Adsorbed layer on the triangular lattice, with V₁, V₂, V₃ and Y

The infinite triangular lattice consists of the integer points (x, y), with metric R² = x² + xy + y². Each site has an occupation n = 0 or 1, and H = Σ V nᵢnⱼ + Σ Y nᵢnⱼnₖnₗ, counting each pair once, with couplings labelled by symmetry class. The particles model adatoms on the fcc hollow sites of a (111) face, ignoring any lower symmetry of the substrate. Y acts on every image of the rhombus (0,0), (1,0), (0,1), (1,1) (3 per site).

class | R² | example | pairs per site
1 | 1 | (0,0) to (1,0) | 3
2 | 3 | (0,0) to (1,1) | 3
3 | 4 | (0,0) to (2,0) | 3

Bound the least energy per site E₀ at each coverage θ from 0 to 1, for (V₁, V₂, V₃, Y) = (12, 9, −5, 2), (−20, 7, 7, −3), (20, −3, 20, 8) and (10, 6, 1, −2).

With spatial averages θ = ⟨n⟩, P = ⟨nᵢnⱼ⟩ and U = ⟨nᵢnⱼnₖnₗ⟩, the energy per site is E = 3V₁P₁ + 3V₂P₂ + 3V₃P₃ + 3YU. An inequality that holds in every state of a small cluster can be averaged over all the cluster's symmetry images. That makes it a linear constraint on these moments in any configuration, periodic or not. Below, a, b, c, … are the values on a cluster's sites, in order, and brackets give the classes of their pairs. Coexisting domains of two structures attain the chord between their points (θ, E). Kanamori's method proves a chord to be E₀ by writing E minus the chord as a sum of nonnegative terms.

For (12, 9, −5, 2), E = 36P₁ + 27P₂ − 15P₃ + 6U. A search of periodic cells suggests these structures, with moments (θ, P₁, P₂, P₃, U):
I: the empty lattice; (0, 0, 0, 0, 0); E = 0
II: particles only at (0,0), with periods (2,0), (0,2) (4-site 2×2 cell); (1/4, 0, 0, 1/4, 0); E = −15/4
III: particles only where y ≡ 0 mod 2 (2-site cell); (1/2, 1/6, 1/6, 1/2, 0); E = 3
IV: vacancies only at (0,0), with periods (2,0), (0,2) (4-site 2×2 cell); (3/4, 1/2, 1/2, 3/4, 0); E = 81/4
V: the full lattice; (1, 1, 1, 1, 1); E = 54

On the pair a (0,0), b (2,0) [in class 3], L₁ = ⟨b(1−a)⟩ = θ − P₃ ≥ 0.
Chord I–II is exact, as E + 15θ = 15L₁ + 36P₁ + 27P₂ + 6U ≥ 0.
On the right triangle a (0,0), b (2,0), c (0,1) [ac in class 1; bc in 2; ab in 3], the integer N = a−b+c has ⟨N⟩ = θ and ⟨N²⟩ = 3θ + 2P₁ − 2P₂ − 2P₃, so N(N−1) ≥ 0 gives L₂ = θ + P₁ − P₂ − P₃ ≥ 0.
On the centred triangle a (1,−1), b (−1,0), c (0,0), d (0,1) [ac, bc, cd in 1; ab, ad, bd in 2], N = a+b+c+d has ⟨N⟩ = 4θ and ⟨N²⟩ = 4θ + 6P₁ + 6P₂, so (N−1)(N−2) ≥ 0 gives L₃ = 1 − 4θ + 3P₁ + 3P₂ ≥ 0.
Chord II–III is exact, as E − (27θ − 21/2) = (21/2)L₁ + (9/2)L₂ + (21/2)L₃ + 6U ≥ 0.
On the sites of L₃, N = a+b+c+d has ⟨N⟩ = 4θ and ⟨N²⟩ = 4θ + 6P₁ + 6P₂, so (N−2)(N−3) ≥ 0 gives L₄ = 3 − 8θ + 3P₁ + 3P₂ ≥ 0.
Chord III–IV is exact, as E − (69θ − 63/2) = (21/2)L₁ + (9/2)L₂ + (21/2)L₄ + 6U ≥ 0.
On (0,0), (1,1) [in class 2], L₅ = ⟨(1−a)(1−b)⟩ = 1 − 2θ + P₂ ≥ 0.
On (0,0), (1,0) [in class 1], L₆ = ⟨(1−a)(1−b)⟩ = 1 − 2θ + P₁ ≥ 0.
On the rhombus a (0,0), b (1,0), c (0,1), d (1,1), add these lines, whose means follow the arrows:
  2(a + d) → 4θ
  −(ab + ac + bd + cd) → −4P₁
  −2ad → −2P₂
  2abcd → 2U
Over 2⁴ states the least sum is 0, so L₇ = 2θ − 2P₁ − P₂ + U ≥ 0.
Chord IV–V is exact, as E − (135θ − 81) = 15L₁ + 33L₅ + 48L₆ + 6L₇ ≥ 0.

So at chemical potential μ the ground state has θ = 1/4 for −15 < μ < 27, θ = 1/2 for 27 < μ < 69 and θ = 3/4 for 69 < μ < 135. A linear program at fixed θ also bounds E₀, starting from the range that the one-site moment leaves each term alone (Fréchet's inequalities). The table gives its bound at the θ of II, III and IV as larger clusters are admitted, and the worst gap there, relative to the 75/8 by which III beats a random arrangement with the same θ, which has E = 99/8.

θ | 1/4 | 1/2 | 3/4 | gap
each term alone (Fréchet) | −15/4 | −15/2 | 81/4 | 112%
plus L on ≤ 3 sites | −15/4 | −15/2 | 81/4 | 112%
plus L on ≤ 4 sites | −15/4 | 3 | 81/4 | 0

For (−20, 7, 7, −3), E = −60P₁ + 21P₂ + 21P₃ − 9U. The candidates are:
I: θ = 0, E = 0
VI: particles only where y ≡ 0, 1 mod 4 (4-site cell); (1/2, 1/3, 1/6, 1/6, 1/6); E = −29/2
V: θ = 1, E = −27

On (0,0), (1,0), (2,0) [ab, bc in 1; ac in 3], (a−b+c)(a−b+c−1) ≥ 0 gives L₈ = θ − 2P₁ + P₃ ≥ 0.
On (0,0), (1,0), (1,1) [ab, bc in 1; ac in 2], (a−b+c)(a−b+c−1) ≥ 0 gives L₉ = θ − 2P₁ + P₂ ≥ 0.
On the sites of L₃, N = a+b−c+d has ⟨N⟩ = 2θ and ⟨N²⟩ = 4θ − 6P₁ + 6P₂, so N(N−1) ≥ 0 gives L₁₀ = θ − 3P₁ + 3P₂ ≥ 0.
On the rhombus a (0,0), b (1,0), c (0,1), d (1,1) [ad in class 2; abcd in U], L₁₁ = ⟨abd(1−c) + ad(1−b)⟩ = P₂ − U ≥ 0.
Chord I–VI is exact, as E + 29θ = 21L₈ + 6L₉ + 2L₁₀ + 9L₁₁ ≥ 0.
On the sites of L₃, N = a+b−c+d has ⟨N⟩ = 2θ and ⟨N²⟩ = 4θ − 6P₁ + 6P₂, so (N−1)(N−2) ≥ 0 gives L₁₂ = 1 − θ − 3P₁ + 3P₂ ≥ 0.
Chord VI–V is exact, as E − (−25θ − 2) = 21L₈ + 6L₉ + 9L₁₁ + 2L₁₂ ≥ 0.
So θ = 1/2 for −29 < μ < −25. At θ = 1/2 the linear program's bound, with Fréchet's inequalities always kept, drops from −29/2 to −24 without L₈, −31/2 without L₉ and −71/4 without L₁₁. No other single L matters there.

For (20, −3, 20, 8), E = 60P₁ − 9P₂ + 60P₃ + 24U. The candidates are:
I: θ = 0, E = 0
VII: particles only where x − y ≡ 0 mod 3 (3-site √3×√3 cell); (1/3, 0, 1/3, 0, 0); E = −3
VIII: vacancies only where x − y ≡ 0 mod 3 (3-site √3×√3 cell); (2/3, 1/3, 2/3, 1/3, 0); E = 34
IX: vacancies only where x − y ≡ 0 mod 5 (5-site cell); (4/5, 3/5, 2/3, 3/5, 4/15); E = 362/5
X: vacancies only where 2x − y ≡ 0 mod 7 (7-site √7×√7 cell); (6/7, 5/7, 5/7, 5/7, 3/7); E = 627/7
V: θ = 1, E = 135

Chord I–VII is exact, as E + 9θ = 9L₂ + 51P₁ + 69P₃ + 24U ≥ 0.
On (0,0), (2,0), (0,2) [all pairs in class 3], (a+b+c−1)(a+b+c−2) ≥ 0 gives L₁₃ = 1 − 3θ + 3P₃ ≥ 0.
On (0,0), (1,0), (0,1) [all pairs in class 1], (a+b+c−1)(a+b+c−2) ≥ 0 gives L₁₄ = 1 − 3θ + 3P₁ ≥ 0.
Chord VII–VIII is exact, as E − (111θ − 40) = 9L₂ + 23L₁₃ + 17L₁₄ + 24U ≥ 0.
On the sites of L₁, L₁₅ = ⟨(1−a)(1−b)⟩ = 1 − 2θ + P₃ ≥ 0.
On a (0,0), b (1,0), c (2,0), d (0,1), e (1,1), f (0,2) [ab, ad, bc, bd, be, ce, de, df, ef in 1; ae, bf, cd in 2; ac, af, cf in 3], N = a+b+c+d+e+f has ⟨N⟩ = 6θ and ⟨N²⟩ = 6θ + 18P₁ + 6P₂ + 6P₃, so (N−4)(N−5) ≥ 0 gives L₁₆ = 10 − 24θ + 9P₁ + 3P₂ + 3P₃ ≥ 0.
Chord VIII–IX is exact, as E − (288θ − 158) = 63L₆ + 24L₇ + 45L₁₅ + 5L₁₆ ≥ 0.
On the centred hexagon a (1,0), b (2,0), c (0,1), d (1,1), e (2,1), f (0,2), g (1,2) [ab, ac, ad, bd, be, cd, cf, de, df, dg, eg, fg in 1; ae, af, bc, bg, cg, ef in 2; ag, bf, ce in 3], N = a+b+c+d+e+f+g has ⟨N⟩ = 7θ and ⟨N²⟩ = 7θ + 24P₁ + 12P₂ + 6P₃, so (N−5)(N−6) ≥ 0 gives L₁₇ = 15 − 35θ + 12P₁ + 6P₂ + 3P₃ ≥ 0.
Chord IX–X is exact, as E − ((601/2)θ − 168) = 78L₆ + 24L₇ + (105/2)L₁₅ + (5/2)L₁₇ ≥ 0.
Chord X–V is exact, as E − (318θ − 183) = 15L₅ + 108L₆ + 24L₇ + 60L₁₅ ≥ 0.
So θ = 1/3 for −9 < μ < 111, θ = 2/3 for 111 < μ < 288, θ = 4/5 for 288 < μ < 601/2 and θ = 6/7 for 601/2 < μ < 318.

For (10, 6, 1, −2), E = 30P₁ + 18P₂ + 3P₃ − 6U. The candidates are:
I: θ = 0, E = 0
XI: particles only where 2x − y ≡ 0 mod 7 (7-site √7×√7 cell); (1/7, 0, 0, 0, 0); E = 0
II: θ = 1/4, E = 3/4
XII: particles only where 2x − y ≡ 0, 2 mod 6 (6-site cell); (1/3, 1/18, 1/18, 2/9, 0); E = 10/3
XIII: particles only where 4x − y ≡ 0, 2, 4, 7 mod 10 (10-site cell); (2/5, 1/10, 1/10, 4/15, 0); E = 28/5
III: θ = 1/2, E = 19/2
XIV: vacancies only where y ≡ 0 mod 3 (3-site cell); (2/3, 4/9, 1/3, 4/9, 2/9); E = 58/3
XV: vacancies only where 2x − y ≡ 0, 3 mod 10 (10-site cell); (4/5, 19/30, 3/5, 3/5, 11/30); E = 147/5
V: θ = 1, E = 45

Chord I–XI is exact, as E = 6L₁₁ + 30P₁ + 12P₂ + 3P₃ ≥ 0.
On the sites of L₁₇, N = a+b+c+d+e+f+g has ⟨N⟩ = 7θ and ⟨N²⟩ = 7θ + 24P₁ + 12P₂ + 6P₃, so (N−1)(N−2) ≥ 0 gives L₁₈ = 1 − 7θ + 12P₁ + 6P₂ + 3P₃ ≥ 0.
Chord XI–II is exact, as E − (7θ − 1) = 6L₁₁ + L₁₈ + 18P₁ + 6P₂ ≥ 0.
On the centred hexagon a (1,0), b (2,0), c (0,1), d (1,1), e (2,1), f (0,2), g (1,2), add:
  −4(a + b + c + e + f + g) − 6d → −30θ
  4(ad + bd + cd + de + df + dg) + 2(ab + ac + be + cf + eg + fg) → 36P₁
  2(ae + af + bc + bg + cg + ef) → 12P₂
  2(ag + bf + ce) → 6P₃
  −5(abcd + abde + acdf + bdeg + cdfg + defg) → −30U
Over 2⁷ states the least sum is −6, so L₁₉ = 1 − 5θ + 6P₁ + 2P₂ + P₃ − 5U ≥ 0.
Chord II–XII is exact, as E − (31θ − 7) = 4L₃ + 3L₁₉ + 9U ≥ 0.
On the sites of L₇, add:
  −(a + b + c + d) → −4θ
  ab + ac + bc + bd + cd → 5P₁
  ad → P₂
  −3abcd → −3U
Over 2⁴ states the least sum is −1, so L₂₀ = 1 − 4θ + 5P₁ + P₂ − 3U ≥ 0.
On a (1,−1), b (0,0), c (1,0), d (2,0), e (0,1), add:
  −(a + c + d + e) → −4θ
  ac + cd + ce → 3P₁
  ad + ae + de → 3P₂
  −abce → −U
Over 2⁵ states the least sum is −1, so L₂₁ = 1 − 4θ + 3P₁ + 3P₂ − U ≥ 0.
On the sites of L₁₇, N = a+b+c+d+e+f+g has ⟨N⟩ = 7θ and ⟨N²⟩ = 7θ + 24P₁ + 12P₂ + 6P₃, so (N−2)(N−3) ≥ 0 gives L₂₂ = 3 − 14θ + 12P₁ + 6P₂ + 3P₃ ≥ 0.
Chord XII–XIII is exact, as E − (34θ − 8) = 2L₃ + (3/2)L₂₀ + (3/2)L₂₁ + L₂₂ ≥ 0.
On the sites of L₁₉, add:
  −3(a + b + c + e + f + g) − 5d → −23θ
  2(ad + bd + cd + de + df + dg) + ab + ac + be + cf + eg + fg → 18P₁
  ae + af + bc + bg + cg + ef → 6P₂
  ag + bf + ce → 3P₃
  −(abcd + abde + acdf + bdeg + cdfg + defg) → −6U
Over 2⁷ states the least sum is −6, so L₂₃ = 6 − 23θ + 18P₁ + 6P₂ + 3P₃ − 6U ≥ 0.
Chord XIII–III is exact, as E − (39θ − 10) = 4L₃ + L₂₃ ≥ 0.
On the sites of L₁₉, add:
  −6d − 9(a + b + c + e + f + g) → −60θ
  4(ab + ac + be + cf + eg + fg) + 2(ad + bd + cd + de + df + dg) → 36P₁
  3(ae + af + bc + bg + cg + ef) → 18P₂
  2(ag + bf + ce) → 6P₃
  −2(abcd + abde + acdf + bdeg + cdfg + defg) → −12U
Over 2⁷ states the least sum is −18, so L₂₄ = 3 − 10θ + 6P₁ + 3P₂ + P₃ − 2U ≥ 0.
On a cluster of 7 sites, optimized weights (not listed), checked on all 2⁷ states, give L₂₅ = 19 − 55θ + 33P₁ + 9P₂ + 3P₃ − 6U ≥ 0.
Chord III–XIV is exact, as E − (59θ − 20) = 3L₄ + (12/5)L₂₄ + (1/5)L₂₅ ≥ 0.
On the rhombus a (0,0), b (1,0), c (0,1), d (1,1) [ab, ac, bc, bd, cd in 1; ad in 2; abcd in U], L₂₆ = ⟨a(1−b)(1−c)(1−d) + (1−a)(1−c)(1−d) + (1−a)(1−b)(1−d) + (1−a)(1−b)(1−c)⟩ = 3 − 8θ + 5P₁ + P₂ − U ≥ 0.
On the regular hexagon a (1,0), b (2,0), c (0,1), d (2,1), e (0,2), f (1,2) [ab, ac, bd, ce, df, ef in 1; ad, ae, bc, bf, cf, de in 2; af, be, cd in 3], N = a+b+c+d+e+f has ⟨N⟩ = 6θ and ⟨N²⟩ = 6θ + 12P₁ + 12P₂ + 6P₃, so (N−4)(N−5) ≥ 0 gives L₂₇ = 10 − 24θ + 6P₁ + 6P₂ + 3P₃ ≥ 0.
On the sites of L₁₉, add:
  −2d − 8(a + b + c + e + f + g) → −50θ
  2(ab + ac + be + cf + eg + fg) + ad + bd + cd + de + df + dg → 18P₁
  2(ae + af + bc + bg + cg + ef) → 12P₂
  2(ag + bf + ce) → 6P₃
  −(abcd + abde + acdf + bdeg + cdfg + defg) → −6U
Over 2⁷ states the least sum is −20, so L₂₈ = 10 − 25θ + 9P₁ + 6P₂ + 3P₃ − 3U ≥ 0.
Chord XIV–XV is exact, as E − ((151/2)θ − 31) = (15/2)L₅ + (9/2)L₂₆ + (1/2)L₂₇ + (1/2)L₂₈ ≥ 0.
Chord XV–V is exact, as E − (78θ − 33) = 12L₅ + 3L₁₅ + 6L₂₆ ≥ 0.
So θ = 1/7 for 0 < μ < 7, θ = 1/4 for 7 < μ < 31, θ = 1/3 for 31 < μ < 34, θ = 2/5 for 34 < μ < 39, θ = 1/2 for 39 < μ < 59, θ = 2/3 for 59 < μ < 151/2 and θ = 4/5 for 151/2 < μ < 78.

The searches whose results were kept took 1 s.